Ground state of a quantum graph with two independent loops and five Dirichlet ends

The wires are AB, BC, CD, CF, DE, DF, DG, EH, EK, GI, HJ, HK, JL, KM, MN, BO, FO, GO, JO, MO of length 1. On each, the Hamiltonian is −d²/dx². At an end marked O, ψ = 0. At the vertices A to N, ψ is continuous and its outgoing slopes add up to zero. Bound the lowest level λ₁.

Bounds are rounded outwards (lower ones down, upper ones up), and the tabulated energies are rounded up. Gaps come from the printed bounds.

The total length is 20, and cutting AB, GI, JL or MN would isolate a part from O, so rearrangement onto an interval with one free end gives λ₁ ≥ π²/1600 ≥ 0.00616.

The torsion function w solves −w″ = 1. Its vertex values, named after the vertices, obey Σ(own − neighbour's)/ℓ = Σℓ/2, summed over a vertex's wires, of lengths ℓ:

2A − 2B = 1
−2A + 6B − 2C = 3
−2B + 6C − 2D − 2F = 3
−C + 4D − E − F − G = 2
−2D + 6E − 2H − 2K = 3
−2C − 2D + 6F = 3
−2D + 6G − 2I = 3
−2E + 6H − 2J − 2K = 3
−2G + 2I = 1
−2H + 6J − 2L = 3
−2E − 2H + 6K − 2M = 3
−2J + 2L = 1
−2K + 6M − 2N = 3
−2M + 2N = 1

So (A, B, C, D, E, F, G, H, I, J, K, L, M, N) = (1655, 1428, 1948, 2144, 2603, 1591, 1526, 2492, 1753, 1700, 2492, 1927, 1700, 1927)/454.

wire | ℓ | w, with x from the first end | maximum | ∫w | ∫w²
AB | 1 | 1655/454 − x²/2 | 3.645 at A | 3.4787 | 12.124
BC | 1 | 714/227 + 747x/454 − x²/2 | 4.291 at C | 3.8014 | 14.561
CD | 1 | 974/227 + 423x/454 − x²/2 | 4.725 at x = 423/454 | 4.5899 | 21.084
CF | 1 | 974/227 − 65x/227 − x²/2 | 4.291 at C | 3.9809 | 15.901
DE | 1 | 1072/227 + 343x/227 − x²/2 | 5.733 at E | 5.3113 | 28.297
DF | 1 | 1072/227 − 163x/227 − x²/2 | 4.722 at D | 4.1968 | 17.738
DG | 1 | 1072/227 − 391x/454 − x²/2 | 4.722 at D | 4.1252 | 17.173
EH | 1 | 2603/454 + 58x/227 − x²/2 | 5.766 at x = 58/227 | 5.6946 | 32.434
EK | 1 | 2603/454 + 58x/227 − x²/2 | 5.766 at x = 58/227 | 5.6946 | 32.434
GI | 1 | 763/227 + x − x²/2 | 3.861 at I | 3.6946 | 13.672
HJ | 1 | 1246/227 − 565x/454 − x²/2 | 5.489 at H | 4.7001 | 22.346
HK | 1 | 1246/227 + x/2 − x²/2 | 5.614 at x = 1/2 | 5.5723 | 31.052
JL | 1 | 850/227 + x − x²/2 | 4.244 at L | 4.0778 | 16.651
KM | 1 | 1246/227 − 565x/454 − x²/2 | 5.489 at K | 4.7001 | 22.346
MN | 1 | 850/227 + x − x²/2 | 4.244 at N | 4.0778 | 16.651
BO | 1 | 714/227 − 1201x/454 − x²/2 | 3.145 at B | 1.6560 | 3.568
FO | 1 | 1591/454 − 682x/227 − x²/2 | 3.504 at F | 1.8355 | 4.394
GO | 1 | 763/227 − 1299x/454 − x²/2 | 3.361 at G | 1.7640 | 4.054
JO | 1 | 850/227 − 1473x/454 − x²/2 | 3.744 at J | 1.9556 | 4.994
MO | 1 | 850/227 − 1473x/454 − x²/2 | 3.744 at M | 1.9556 | 4.994

For a positive function, the least value of −w″/w is a lower bound (Barta), so λ₁ ≥ 1/max w ≥ 0.1734. As a trial state, w gives λ₁ ≤ ∫w/∫w² ≈ 76.86/336.5, at most 0.2285.

Grounding one more vertex (ψ = 0 there) gives a lowest level of at most λ₂. The new torsion function peaks at 5.558 for A, 5.325 for B, 4.722 for C, 149/40 for D, 2.893 for E, 4.829 for F, 5.015 for G, 3.426 for H, 5.406 for I, 4.360 for J, 3.426 for K, 5.095 for L, 4.360 for M and 5.095 for N. With E grounded it has A = 353/122, B = 146/61, C = 170/61, D = 139/61, F = 267/122, G = 261/122, H = 5/3, I = 161/61, J = 11/6, K = 5/3, L = 7/3, M = 11/6, N = 7/3 and peaks at A, so Barta gives λ₂ ≥ 0.345.

With more digits, the energy of w is 76.863/336.47 ≈ 0.22844, and its variance is 20/336.47 − 0.22844² ≈ 0.00726. Temple's bound is 0.22844 − 0.00726/(0.345 − 0.22844), so λ₁ ≥ 0.1661, no better than Barta's 0.1734. Each further step solves −v″ = w and replaces w by v. The table gives its energy and variance, and Temple's bound both with λ₂ ≥ 0.345 and with λ₂ ≥ 0.457, which an exact count of levels proves.

step | upper | variance | lower, with 0.345 | with 0.457 | smaller gap/upper | time so far
1 | 0.22844 | 0.00726 | 0.1661 | 0.1966 | 14% | 1 ms
2 | 0.22456 | 0.00020 | 0.22289 | 0.22369 | 0.39% | 4 ms
3 | 0.224034 | 3.6×10⁻⁵ | 0.22373 | 0.22387 | 0.073% | 7 ms
4 | 0.223919 | 8.3×10⁻⁶ | 0.223850 | 0.223883 | 0.016% | 10 ms